# Aronszajn's intermediate Hamiltonians, which keep a few squares of a positive perturbation: one N–H σ bond and one N–S σ bond of the molecule CH₅NS (SMILES CSN) with its S–N bond stretched to 2.00 Å

The molecule CH₅NS (SMILES CSN), with its S–N bond stretched from 1.71 to 2.00 Å. Bond lengths in Å: N–H8 1.01. We keep 4 electrons in 4 localized RHF/cc-pVDZ orbitals, and freeze the other 30. Filled in the mean field: 1 = σ(N–H8), 2 = σ(S–N). Empty: 3 = σ*(S–N), 4 = σ*(N–H8). The exchange integrals (pq|pq) listed below are rounded up, to keep the repulsion positive.

H = Σ h_pq E_pq + ½ Σ (pq|rs) (E_pq E_rs − δ_qr E_ps), where E_pq = a†_p↑ a_q↑ + a†_p↓ a_q↓. It is defined by these rounded integrals, in units of 5 millihartree, with h_pq = h_qp and (pq|rs) = (qp|rs) = (rs|pq). Any others are zero.
h11 = −487, h22 = −395, h33 = −287, h44 = −276, h12 = −29, h13 = 9, h14 = −45, h23 = 69, h24 = −6, h34 = 6
(11|11) = 155, (11|22) = 86, (11|33) = 82, (11|44) = 136, (22|22) = 112, (22|33) = 100, (22|44) = 80, (33|33) = 98, (33|44) = 76, (44|44) = 132
(12|12) = 5, (13|13) = 5, (14|14) = 33, (23|23) = 30, (24|24) = 4, (34|34) = 4
(11|12) = 2, (11|14) = 11, (11|23) = −30, (11|24) = 4, (22|12) = 7, (22|13) = −5, (22|14) = 18, (22|23) = −13, (33|12) = 4, (33|13) = −4, (33|14) = 19, (33|23) = −10, (33|24) = −1, (33|34) = 1, (44|13) = 1, (44|14) = 3, (44|23) = −28, (44|24) = 3, (44|34) = 1
(12|13) = −4, (12|14) = 3, (12|23) = −2, (12|24) = 2, (12|34) = −3, (13|14) = −1, (13|24) = −3, (13|34) = 3, (14|23) = −12, (14|24) = −2, (14|34) = 2, (23|34) = −1, (24|34) = −3

Proved bounds are rounded outwards, and the gaps between them come from the printed numbers. Means, estimates and other approximate numbers below are rounded one at a time, so a list of them can miss its exact total in the last digit, and one that shows as zero may just be small.

Let E be the lowest energy of 4 electrons in a singlet. The plan is to write H = B + V, where B's spectrum is known and V is positive, and then to keep just enough of V. We use the whole space to decide what to keep. But the proof needs V's action on only a few states, so it also works when there are infinitely many, provided that B has only finitely many levels, and no continuum, below E. Write n1 = E_11, T12 = E_12 + E_21 and so on.

## A trial state

H is small enough to diagonalize numerically, so we use the ground state and its energy to choose a short trial state, allowing up to nine configurations and 30 determinants in all. For an upper bound, mix these configurations, where |↑↓02⟩ means a†_1↑ a†_2↓ a†_4↑ a†_4↓ acting on the vacuum, and so on:
φ1 = |2200⟩
φ2 = |2020⟩
φ3 = |0202⟩
φ4 = |↑↑↓↓⟩ − 2|↑↓↑↓⟩ + |↑↓↓↑⟩ + |↓↑↑↓⟩ − 2|↓↑↓↑⟩ + |↓↓↑↑⟩
φ5 = |0022⟩
φ6 = |↑↓02⟩ − |↓↑02⟩
φ7 = |↑↓20⟩ − |↓↑20⟩
φ8 = |0220⟩
φ9 = |2002⟩
The determinant |2200⟩ has the energy −2·487 − 2·395 + 155 + 112 + 4·86 − 2·5 = −1163. By the Slater–Condon rules, the lower triangle of ⟨φi|H + 1163|φj⟩ is
φ1: 0
φ2: 30, 186
φ3: 33, 0, 377
φ4: −72, −54, −54, 3660
φ5: 0, 33, 30, −72, 563
φ6: 4, 0, −40, −48, 0, 694
φ7: 0, −38, 0, −42, −4, 8, 450
φ8: 5, 5, 4, 18, 4, 0, −28, 349
φ9: 4, 4, 5, 18, 5, −50, 0, 0, 402
Take ψ = 200 φ1 − 31 φ2 − 17 φ3 + 3 φ4 + 3 φ5 − 2 φ6 − 2 φ7 − 3 φ8 − 2 φ9. Then ⟨ψ|H + 1163|ψ⟩ = −360585 and ⟨ψ|ψ⟩ = 41396, so E ≤ −1163 − 360585/41396 ≤ −1171.71.

## Choosing the solvable part

Taking V to be the whole repulsion would leave a lowest energy of about −1850, which is far too low. So put only the repulsion of the density's fluctuation into V. That is ½ Σ (pq|rs) δE_pq δE_rs, with each δE measured from its mean in φ1, and an exact Cholesky factorization shows that it is a sum of squares. What it leaves of H is
−878 − 104 n1 − 74.5 n2 + 8.5 n3 + 69.5 n4 − 14.5 T12 + T13 + 3.5 T14 − 2 T23 − 0.5 T24 + 5.5 T34
Squaring a_p ± a_q and its adjoint bounds each ±T_pq by n_p + n_q, by 4 − n_p − n_q, and so by 2. Use the first if φ1 has fewer than two electrons in p and q, the second if it has more, and otherwise 2. Putting those squares into V too leaves
B = −950 − 89.5 n1 − 60 n2 + 3 n3 + 64 n4

From here on, measure energies from −1163, so that the upper bound from ψ is −8.71. With the occupations written in a row, the lowest of B's 20 singlet levels are
−86 for 2200, −23 for 2110, 6.5 for 1210, 38 for 2101, 40 for 2020
Each square that we keep will have rank one, so adding it to B can lift only one level past a given energy. So a tight bound needs a square for each level of B below E. If no level lies between E and the energy of ψ, that is two squares.

## Keeping one square

Since V = H − B is positive, the Cauchy–Schwarz inequality gives V ≥ V|ψ⟩⟨ψ|V/⟨ψ|V|ψ⟩. More generally, for several states u,
V ≥ Σ V|u_j⟩ (S⁻¹)_jk ⟨u_k|V, with S_jk = ⟨u_j|V|u_k⟩,
because the difference is (1 − R)† V (1 − R), for R = Σ |u_j⟩ (S⁻¹)_jk ⟨u_k|V. Call B plus the right-hand side H′. It acts on each u just as H does, so it is best to start with a good trial state.
For the normalized ψ, V has a mean of about 71.4, and Vψ has a length of about 79.5, with 91% of its weight on 2200 and 5.9% on 0202, leaving out any smaller parts.

The lowest levels of H′ are now about −23.02, −8.80 and 6.55. In its lowest state, the part of V that has been left out has a mean of about 140.81.

## The second square

Let w be the lowest state of H′, normalized, and V′ the part of V that is left out. Adding a state χ to the u raises the energy of w by ⟨χ|V′|w⟩²/⟨χ|V′|χ⟩, but the lowest level can't rise past the present second one. For each new square, we evaluate that formula for every configuration of up to six determinants that the u don't already span. The leading candidates are those in the top three, either by that formula or by their weight in w. Here are the leading candidates out of 20 configurations, with computed values.

|2200⟩: weight 0.001 in w, raises its energy by 0.08, new lowest level −22.99
|2↑↓0⟩ − |2↓↑0⟩: weight 0.999 in w, raises its energy by 140.81, new lowest level −8.83
|2020⟩: weight 0.000 in w, raises its energy by 0.15, new lowest level −22.97
|↑20↓⟩ − |↓20↑⟩: weight 0.000 in w, raises its energy by 3.02, new lowest level −21.91
|0↑↓2⟩ − |0↓↑2⟩: weight 0.000 in w, raises its energy by 5.16, new lowest level −20.06

Take χ1 = |2↑↓0⟩ − |2↓↑0⟩. For the normalized χ1, V has a mean of about 141.0, and Vχ1 has a length of about 149.2, with 89% of its weight on 2110, 4.9% on 0112, 2.0% on 1201 and 2.0% on 1021, leaving out any smaller parts.

The lowest levels of H′ are now about −8.83, 6.08 and 37.70. In its lowest state, the part of V that has been left out has a mean of about 0.53.
The lowest level is now within about 12% of the upper bound, which is our rule for stopping.

## Proving the bound

Completing squares in two different orders shows that the number of levels of H′ below L is the number of levels of B below L, less the number of negative eigenvalues of the Weinstein–Aronszajn matrix
W_jk = S_jk + ⟨u_j|V (B − L)⁻¹ V|u_k⟩.
Take L = −8.83, which has two levels of B below it. With the states as written, and not normalized, the lower triangle of W is about
ψ: −1115.28
χ1: 1655.44, −2462.90
Gaussian elimination in exact arithmetic, on the unrounded matrix, gives pivots of about −1115 and −5.7, of which two are negative. So H′ has no level below L, and E ≥ −1163 − 8.83 = −1171.83.

## Result

So −1171.83 ≤ E ≤ −1171.71 is proved for this Hamiltonian. The window is 0.12 wide (about 0.60 millihartree), against the 8.71 by which the upper bound lies below the mean-field determinant. Diagonalizing in floating point gives E ≈ −1171.75, which isn't part of the proof.

# The same method for one N–H σ bond and one N–S σ bond of the molecule CH₅NS (SMILES CSN) with its S–N bond stretched to 2.40 Å

The molecule CH₅NS (SMILES CSN), with its S–N bond stretched from 1.71 to 2.40 Å. Bond lengths in Å: N–H8 1.01. We keep 4 electrons in 4 localized RHF/cc-pVDZ orbitals, and freeze the other 30. Filled in the mean field: 1 = σ(N–H8), 2 = σ(S–N). Empty: 3 = σ*(S–N), 4 = σ*(N–H8). The exchange integrals (pq|pq) listed below are rounded up, to keep the repulsion positive.

H = Σ h_pq E_pq + ½ Σ (pq|rs) (E_pq E_rs − δ_qr E_ps), where E_pq = a†_p↑ a_q↑ + a†_p↓ a_q↓. It is defined by these rounded integrals, in millihartree, with h_pq = h_qp and (pq|rs) = (qp|rs) = (rs|pq). Any others are zero.
h11 = −2373, h22 = −1648, h33 = −1407, h44 = −1319, h12 = −64, h13 = 35, h14 = −201, h23 = 367, h24 = −22, h34 = 29
(11|11) = 779, (11|22) = 396, (11|33) = 400, (11|44) = 677, (22|22) = 453, (22|33) = 438, (22|44) = 365, (33|33) = 454, (33|44) = 371, (44|44) = 657
(12|12) = 26, (13|13) = 26, (14|14) = 165, (23|23) = 159, (24|24) = 14, (34|34) = 17
(11|12) = −5, (11|13) = −1, (11|14) = 58, (11|23) = −169, (11|24) = 19, (11|34) = 4, (22|12) = 23, (22|13) = −19, (22|14) = 77, (22|23) = −53, (22|24) = −2, (22|34) = 1, (33|12) = 17, (33|13) = −14, (33|14) = 92, (33|23) = −53, (33|24) = −5, (33|34) = 5, (44|12) = −10, (44|13) = 3, (44|14) = 15, (44|23) = −152, (44|24) = 16, (44|34) = 8
(12|13) = −24, (12|14) = 14, (12|23) = −4, (12|24) = 10, (12|34) = −15, (13|14) = −7, (13|23) = 3, (13|24) = −13, (13|34) = 17, (14|23) = −60, (14|24) = −13, (14|34) = 8, (23|24) = −2, (23|34) = −7, (24|34) = −14

Let E be the lowest energy of 4 electrons in a singlet.

## A trial state

H is small enough to diagonalize numerically, so we use the ground state and its energy to choose a short trial state, allowing up to nine configurations and 30 determinants in all. For an upper bound, mix these configurations, where |20↑↓⟩ means a†_1↑ a†_1↓ a†_3↑ a†_4↓ acting on the vacuum, and so on:
φ1 = |2200⟩
φ2 = |2020⟩
φ3 = |0202⟩
φ4 = |↑↑↓↓⟩ − 2|↑↓↑↓⟩ + |↑↓↓↑⟩ + |↓↑↑↓⟩ − 2|↓↑↓↑⟩ + |↓↓↑↑⟩
φ5 = |0022⟩
φ6 = |20↑↓⟩ − |20↓↑⟩
φ7 = |↑↓02⟩ − |↓↑02⟩
φ8 = |0220⟩
φ9 = |02↑↓⟩ − |02↓↑⟩
The determinant |2200⟩ has the energy −2·2373 − 2·1648 + 779 + 453 + 4·396 − 2·26 = −5278. By the Slater–Condon rules, the lower triangle of ⟨φi|H + 5278|φj⟩ is
φ1: 0
φ2: 159, 499
φ3: 165, 0, 1886
φ4: −360, −270, −270, 15858
φ5: 0, 165, 159, −360, 2387
φ6: −4, 98, 0, 294, 14, 1872
φ7: 26, 0, −96, −294, 6, 60, 3206
φ8: 26, 26, 17, 90, 14, 0, 0, 1509
φ9: −14, 0, 82, 222, 4, 52, −34, 76, 3060
Take ψ = 200 φ1 − 57 φ2 − 17 φ3 + 3 φ4 + 5 φ5 + 3 φ6 − 2 φ7 − 2 φ8 + φ9. Then ⟨ψ|H + 5278|ψ⟩ = −2862922 and ⟨ψ|ψ⟩ = 43703, so E ≤ −5278 − 2862922/43703 ≤ −5343.5.

## Choosing the solvable part

Taking V to be the whole repulsion would leave a lowest energy of about −8649, which is far too low. So put only the repulsion of the density's fluctuation into V. That is ½ Σ (pq|rs) δE_pq δE_rs, with each δE measured from its mean in φ1, and an exact Cholesky factorization shows that it is a sum of squares. What it leaves of H is
−4048 − 521 n1 − 276 n2 − 59 n3 + 338.5 n4 − 32 T12 + 0.5 T13 + 19 T14 − 5 T23 + 1.5 T24 + 37 T34
Squaring a_p ± a_q and its adjoint bounds each ±T_pq by n_p + n_q, by 4 − n_p − n_q, and so by 2. Use the first if φ1 has fewer than two electrons in p and q, the second if it has more, and otherwise 2. Putting those squares into V too leaves
B = −4228 − 489 n1 − 244 n2 − 96 n3 + 301.5 n4

From here on, measure energies from −5278, so that the upper bound from ψ is −65.5. With the occupations written in a row, the lowest of B's 20 singlet levels are
−416 for 2200, −268 for 2110, −120 for 2020, −23 for 1210, 125 for 1120, 129.5 for 2101
Each square that we keep will have rank one, so adding it to B can lift only one level past a given energy. So a tight bound needs a square for each level of B below E. If no level lies between E and the energy of ψ, that is three squares.

## Keeping one square

For the normalized ψ, V has a mean of about 314, and Vψ has a length of about 355, with 89% of its weight on 2200 and 8.0% on 0202, leaving out any smaller parts.

The lowest levels of H′ are now about −268.0, −124.0 and −66.7. In its lowest state, the part of V that has been left out has a mean of about 661.0.

## The second square

Here are the leading candidates out of 20 configurations, with computed values.

|2200⟩: weight 0.000 in w, raises its energy by 0.0, new lowest level −268.0
|2↑↓0⟩ − |2↓↑0⟩: weight 1.000 in w, raises its energy by 661.0, new lowest level −124.0
|2020⟩: weight 0.000 in w, raises its energy by 0.0, new lowest level −268.0
|↑20↓⟩ − |↓20↑⟩: weight 0.000 in w, raises its energy by 15.9, new lowest level −260.6
|0↑↓2⟩ − |0↓↑2⟩: weight 0.000 in w, raises its energy by 28.2, new lowest level −251.1

Take χ1 = |2↑↓0⟩ − |2↓↑0⟩. For the normalized χ1, V has a mean of about 661, and Vχ1 has a length of about 702, with 89% of its weight on 2110, 5.5% on 0112, 2.3% on 1021 and 2.2% on 1201, leaving out any smaller parts.

The lowest levels of H′ are now about −124.0, −66.7 and −23.8. In its lowest state, the part of V that has been left out has a mean of about 669.1.

## The third square

|2200⟩: weight 0.081 in w, raises its energy by 581.1, new lowest level −66.8
|2020⟩: weight 0.918 in w, raises its energy by 668.9, new lowest level −66.8
|0202⟩: weight 0.000 in w, raises its energy by 0.1, new lowest level −123.9
|0022⟩: weight 0.000 in w, raises its energy by 31.3, new lowest level −104.9

Take χ2 = |2020⟩. For the normalized χ2, V has a mean of about 619, and Vχ2 has a length of about 677, with 84% of its weight on 2020, 5.9% on 0022, 5.5% on 2200 and 2.6% on 1111, leaving out any smaller parts.

The lowest levels of H′ are now about −66.8, −23.8 and 122.6. In its lowest state, the part of V that has been left out has a mean of about 6.8.
The lowest level is now within about 12% of the upper bound, which is our rule for stopping.

## Proving the bound

Take L = −66.8, which has three levels of B below it. With the states as written, and not normalized, the lower triangle of W is about
ψ: −3206
χ1: −1541, −2816
χ2: 1493, −4.61, −6584
Gaussian elimination in exact arithmetic, on the unrounded matrix, gives pivots of about −3206, −2075 and −5637, of which three are negative. So H′ has no level below L, and E ≥ −5278 − 66.8 = −5344.8.

## Result

So −5344.8 ≤ E ≤ −5343.5 is proved for this Hamiltonian. The window is 1.3 millihartree wide, against the 65.5 by which the upper bound lies below the mean-field determinant. Diagonalizing in floating point gives E ≈ −5343.9, which isn't part of the proof.

# The same method for one N–H σ bond and one N–S σ bond of the molecule CH₅NS (SMILES CSN) with its S–N bond stretched to 3.45 Å

The molecule CH₅NS (SMILES CSN), with its S–N bond stretched from 1.71 to 3.45 Å. Bond lengths in Å: N–H8 1.01. We keep 4 electrons in 4 localized RHF/cc-pVDZ orbitals, and freeze the other 30. Filled in the mean field: 1 = σ(N–H8), 2 = σ(S–N). Empty: 3 = σ*(S–N), 4 = σ*(N–H8). The exchange integrals (pq|pq) listed below are rounded up, to keep the repulsion positive.

H = Σ h_pq E_pq + ½ Σ (pq|rs) (E_pq E_rs − δ_qr E_ps), where E_pq = a†_p↑ a_q↑ + a†_p↓ a_q↓. It is defined by these rounded integrals, in units of 5 millihartree, with h_pq = h_qp and (pq|rs) = (qp|rs) = (rs|pq). Any others are zero.
h11 = −455, h22 = −255, h33 = −267, h44 = −247, h12 = −1, h13 = 3, h14 = −33, h23 = 81, h24 = −3, h34 = 4
(11|11) = 157, (11|22) = 66, (11|33) = 78, (11|44) = 136, (22|22) = 69, (22|33) = 73, (22|44) = 61, (33|33) = 81, (33|44) = 71, (44|44) = 131
(12|12) = 5, (13|13) = 6, (14|14) = 34, (23|23) = 38, (24|24) = 2, (34|34) = 4
(11|12) = −1, (11|14) = 11, (11|23) = −40, (11|24) = 2, (22|12) = 1, (22|13) = −1, (22|14) = 12, (22|23) = −6, (33|12) = 1, (33|13) = −1, (33|14) = 18, (33|23) = −14, (44|12) = −1, (44|14) = 2, (44|23) = −36, (44|24) = 2, (44|34) = 1
(12|13) = −5, (12|14) = 1, (12|24) = 2, (12|34) = −3, (13|14) = −1, (13|24) = −3, (13|34) = 4, (14|23) = −12, (14|24) = −1, (23|34) = −1, (24|34) = −2

Let E be the lowest energy of 4 electrons in a singlet.

## A trial state

H is small enough to diagonalize numerically, so we use the ground state and its energy to choose a short trial state, allowing up to nine configurations and 30 determinants in all. For an upper bound, mix these configurations, where |2↑↓0⟩ means a†_1↑ a†_1↓ a†_2↑ a†_3↓ acting on the vacuum, and so on:
φ1 = |2200⟩
φ2 = |2020⟩
φ3 = |0202⟩
φ4 = |0022⟩
φ5 = |2↑↓0⟩ − |2↓↑0⟩
φ6 = |↑↓↑↓⟩ − |↑↓↓↑⟩ − |↓↑↑↓⟩ + |↓↑↓↑⟩
φ7 = |↑02↓⟩ − |↓02↑⟩
φ8 = |20↑↓⟩ − |20↓↑⟩
φ9 = |↑20↓⟩ − |↓20↑⟩
The determinant |2200⟩ has the energy −2·455 − 2·255 + 157 + 69 + 4·66 − 2·5 = −940. By the Slater–Condon rules, the lower triangle of ⟨φi|H + 940|φj⟩ is
φ1: 0
φ2: 38, 34
φ3: 34, 0, 376
φ4: 0, 34, 38, 400
φ5: 0, −16, 0, 0, 106
φ6: 30, 12, 12, 30, −16, 680
φ7: 0, 20, 0, 2, −42, 20, 486
φ8: 0, 10, 0, 2, −2, −6, −4, 272
φ9: 0, 0, −18, 0, −42, −14, 76, 0, 428
Take ψ = 100 φ1 − 66 φ2 − 9 φ3 + 6 φ4 − 6 φ5 − 3 φ6 + 2 φ7 + 2 φ8 − φ9. Then ⟨ψ|H + 940|ψ⟩ = −422588 and ⟨ψ|ψ⟩ = 14599, so E ≤ −940 − 422588/14599 ≤ −968.94.

## Choosing the solvable part

Taking V to be the whole repulsion would leave a lowest energy of about −1605, which is far too low. So put only the repulsion of the density's fluctuation into V. That is ½ Σ (pq|rs) δE_pq δE_rs, with each δE measured from its mean in φ1, and an exact Cholesky factorization shows that it is a sum of squares. What it leaves of H is
−716 − 110 n1 − 42 n2 − 29.5 n3 + 61.5 n4 − 0.5 T12 + 1.5 T13 + 3.5 T14 + 2.5 T23 + 4 T34
Squaring a_p ± a_q and its adjoint bounds each ±T_pq by n_p + n_q, by 4 − n_p − n_q, and so by 2. Use the first if φ1 has fewer than two electrons in p and q, the second if it has more, and otherwise 2. Putting those squares into V too leaves
B = −733 − 109.5 n1 − 41.5 n2 − 33.5 n3 + 57.5 n4

From here on, measure energies from −940, so that the upper bound from ψ is −28.94. With the occupations written in a row, the lowest of B's 20 singlet levels are
−95 for 2200, −87 for 2110, −79 for 2020, −19 for 1210, −11 for 1120, 4 for 2101
Each square that we keep will have rank one, so adding it to B can lift only one level past a given energy. So a tight bound needs a square for each level of B below E. If no level lies between E and the energy of ψ, that is three squares.

## Keeping one square

For the normalized ψ, V has a mean of about 57.9, and Vψ has a length of about 66.6, with 67% of its weight on 2200, 17% on 2020, 8.7% on 0202 and 5.0% on 0022, leaving out any smaller parts.

The lowest levels of H′ are now about −87.06, −82.98 and −29.17. In its lowest state, the part of V that has been left out has a mean of about 138.55.

## The second square

Here are the leading candidates out of 20 configurations, with computed values.

|2200⟩: weight 0.013 in w, raises its energy by 3.24, new lowest level −86.97
|2↑↓0⟩ − |2↓↑0⟩: weight 0.984 in w, raises its energy by 136.88, new lowest level −83.11
|2020⟩: weight 0.003 in w, raises its energy by 0.00, new lowest level −87.06
|0↑↓2⟩ − |0↓↑2⟩: weight 0.000 in w, raises its energy by 6.46, new lowest level −83.33

Take χ1 = |2↑↓0⟩ − |2↓↑0⟩. For the normalized χ1, V has a mean of about 140.0, and Vχ1 has a length of about 148.0, with 89% of its weight on 2110, 5.3% on 0112, 2.0% on 1201 and 2.0% on 1021, leaving out any smaller parts.

The lowest levels of H′ are now about −83.11, −29.18 and −18.90. In its lowest state, the part of V that has been left out has a mean of about 140.46.

## The third square

|2200⟩: weight 0.309 in w, raises its energy by 137.84, new lowest level −29.18
|2020⟩: weight 0.686 in w, raises its energy by 140.11, new lowest level −29.18
|0202⟩: weight 0.000 in w, raises its energy by 1.90, new lowest level −81.83
|0022⟩: weight 0.000 in w, raises its energy by 6.55, new lowest level −78.71

Take χ2 = |2020⟩. For the normalized χ2, V has a mean of about 113.0, and Vχ2 has a length of about 127.5, with 79% of its weight on 2020, 8.9% on 2200, 7.1% on 0022 and 2.9% on 1111, leaving out any smaller parts.

The lowest levels of H′ are now about −29.18, −18.90 and −11.00. In its lowest state, the part of V that has been left out has a mean of about 1.29.
The lowest level is now within about 12% of the upper bound, which is our rule for stopping.

## Proving the bound

Take L = −29.19, which has three levels of B below it. With the states as written, and not normalized, the lower triangle of W is about
ψ: −245
χ1: −236, −375
χ2: 68.6, 53.6, −156
Gaussian elimination in exact arithmetic, on the unrounded matrix, gives pivots of about −245, −147 and −136, of which three are negative. So H′ has no level below L, and E ≥ −940 − 29.19 = −969.19.

## Result

So −969.19 ≤ E ≤ −968.94 is proved for this Hamiltonian. The window is 0.25 wide (about 1.3 millihartree), against the 28.94 by which the upper bound lies below the mean-field determinant. Diagonalizing in floating point gives E ≈ −969.03, which isn't part of the proof.